Lehmann's bounds on two ¹A′ levels of BeHeH⁵⁺ (isosceles triangle with apex angle 90°, R = 1 bohr)

Two electrons move in the continuum around fixed nuclei: Be and He are each a distance R from H, at an angle of 90°, where R = 1. In atomic units Ĥ = h₁ + h₂ + 1/r₁₂, with h = −∇²/2 − 4/r_Be − 1/r_H − 2/r_He. Energies omit the nuclear repulsion, 2/1 + 4/1 + 8/1.4142 ≈ 11.657. The point group is Cs, with Be at (0.52, 0, 0), H at (−0.32, −0.55, 0) and He at (−0.87, 0.28, 0). In the sector ¹A′ (totally symmetric), the levels are E₀ ≤ E₁ ≤ …, with each multiplet counted once. Enclose the lowest few together.

Energy bounds are rounded outwards (lower ones and ρ down, upper ones up), and certified gaps are rounded up. The height above E₀ and its percentage come from the printed bounds.

The states of h below −1.21 are counted by the eigenvalues above 1 of its Birman–Schwinger kernel. Expanding that in 1950 Sturmians, with a bound on the rest, shows that eigenvalue number 30 is at most 0.969, so there are only 29: 19×a′ + 10×a″. Gaussian orbitals |i⟩ approximate those, and 7×a′ + 3×a″ more allow for correlation. Bounds on their residuals prove h ≥ Σ eᵢ|i⟩⟨i| − 1.21(1 − P), where P projects on all 39. These are the main ones used below, with their radius about the centre of charge, their mean inverse distance from each kind of centre (which shows where they sit) and their e:

orbital | √⟨r²⟩ | ⟨1/r_Be⟩ | ⟨1/r_H⟩ | ⟨1/r_He⟩ | e
1a′ | 0.649 | 3.96 | 1.04 | 0.73 | −10.452
2a′ | 0.964 | 1.02 | 1.33 | 1.91 | −6.015
3a′ | 1.11 | 1.06 | 1.36 | 0.95 | −4.464
4a′ | 1.6 | 1.09 | 0.69 | 0.57 | −3.561
5a′ | 1.3 | 1.06 | 0.81 | 1.15 | −3.433
6a′ | 1.6 | 0.77 | 0.86 | 0.77 | −2.813
7a′ | 2.1 | 0.60 | 0.62 | 0.72 | −2.572

Without repulsion a configuration has its bare energy, the sum of its e. A state with an electron outside P is only known to lie above −10.452 − 1.21 = −11.662, a ceiling on every bound from these orbitals. Bazley's projection restores part of the repulsion: by Cauchy–Schwarz, 1/r₁₂ is at least the operator that is (Q r₁₂ Q)⁻¹ on a set Q of configurations and 0 elsewhere, so that replacement lowers every level.

Alone in Q, a configuration is lifted by 1/⟨r₁₂⟩, which is less than its true ⟨1/r₁₂⟩, while the others stay at their bare energies. The lowest few are:

sector | configuration | bare | ⟨r₁₂⟩ | bare + 1/⟨r₁₂⟩ | ⟨1/r₁₂⟩
¹A′ | (1a′)² | −10.452 − 10.452 = −20.904 | 0.5544 | −19.10 | 2.47
¹A′ | 1a′ 2a′ | −10.452 − 6.015 = −16.467 | 1.260 | −15.67 | 1.03
¹A′ | 1a′ 3a′ | −10.452 − 4.464 = −14.916 | 1.165 | −14.06 | 1.11
¹A′ | 1a′ 4a′ | −10.452 − 3.561 = −14.013 | 1.286 | −13.24 | 1.09
¹A′ | 1a′ 5a′ | −10.452 − 3.433 = −13.885 | 1.394 | −13.17 | 1.03
¹A′ | 1a′ 6a′ | −10.452 − 2.813 = −13.265 | 1.673 | −12.67 | 0.786
¹A′ | 1a′ 7a′ | −10.452 − 2.572 = −13.024 | 2.136 | −12.56 | 0.588

That projection supplies a ρ ≤ Eₙ. Take the lowest n Ritz functions ψ of K correlated Gaussians, with upper bounds λ and residuals r = (Ĥ − λ)ψ. If their matrix of (Ĥ − x)(Ĥ − ρ) has k negative eigenvalues, then at least k levels lie between x and ρ, so Eₙ₋ₖ > x. That is Lehmann's bound. Even with half its kinetic energy, h is certified to stay above −19.9. So with T the electrons' kinetic energy and any s > 0, Ĥ + c ≥ (T + s)/2 for c = 39.8 + s/2. Dividing the product by Ĥ + c gives a weighted bound, in which (ρ + c)μ takes the place of ‖r‖² when x is near λ, for a certified μ ≥ 2⟨r|(T + s)⁻¹|r⟩. For comparison, "one by one" estimates the gap from applying that to single functions from the top down, each taking as its ρ the better of the result for the level above and Bazley's bound on it.

¹A′ has 26·27/2 (a′⊗a′) + 13·14/2 (a″⊗a″) = 442 configurations. With Q made from the lowest orbitals:

orbitals | size of Q | E₀ ≥ | E₁ ≥ | E₂ ≥
1 | 1 | −19.101 | −16.467 | −14.916
2 | 3 | −19.070 | −15.643 | −14.916
3 | 6 | −19.064 | −15.638 | −14.043
4 | 7 | −19.061 | −15.637 | −14.042
6 | 16 | −19.012 | −15.602 | −14.040
9 | 31 | −19.004 | −15.589 | −14.026
13 | 55 | −19.001 | −15.588 | −14.001
29 | 245 | −18.983 | −15.577 | −13.989
34 | 342 | −18.917 | −15.558 | −13.975
39 | 442 | −18.789 | −15.524 | −13.928

Take n = 2, ρ = −13.928, s = 10 and c = 44.8. In brackets is each Ritz value's gap to its weighted lower bound, with both rounded outwards:

K | λ₀ | λ₁ | seconds
8 | −18.467 (1.641) | −15.348 (3.619) | 0.5
16 | −18.572 (0.289) | −15.433 (1.719) | 0.9
32 | −18.587 (0.065) | −15.475 (0.329) | 2.0
64 | −18.5907 (0.0098) | −15.482 (0.055) | 4.6
128 | −18.5913 (0.0012) | −15.4840 (0.0064) | 15
256 | −18.59136 (0.00014) | −15.48414 (0.00070) | 56

At K = 256, the certified gaps compare with the estimates from the matrix's diagonal alone:

level | ‖r‖²/(ρ − λ) | unweighted gap | μ(ρ + c)/(ρ − λ) | weighted gap | one by one
E₀ | 1.81/4.66336 ≈ 0.39 | 0.40 | 1.92×10⁻⁵·30.872/4.66336 ≈ 0.00013 | 0.00014 | 0.00018
E₁ | 1.56/1.55614 ≈ 1.0 | 1.1 | 3.46×10⁻⁵·30.872/1.55614 ≈ 0.00069 | 0.00070 | 0.00069

level | leading configurations (uncertified) | best enclosure | height above E₀
E₀ | (1a′)² 97% | [−18.59150, −18.59136] | —
E₁ | 1a′ 2a′ 96% | [−15.48484, −15.48414] | [3.10652, 3.10736] (±0.014%)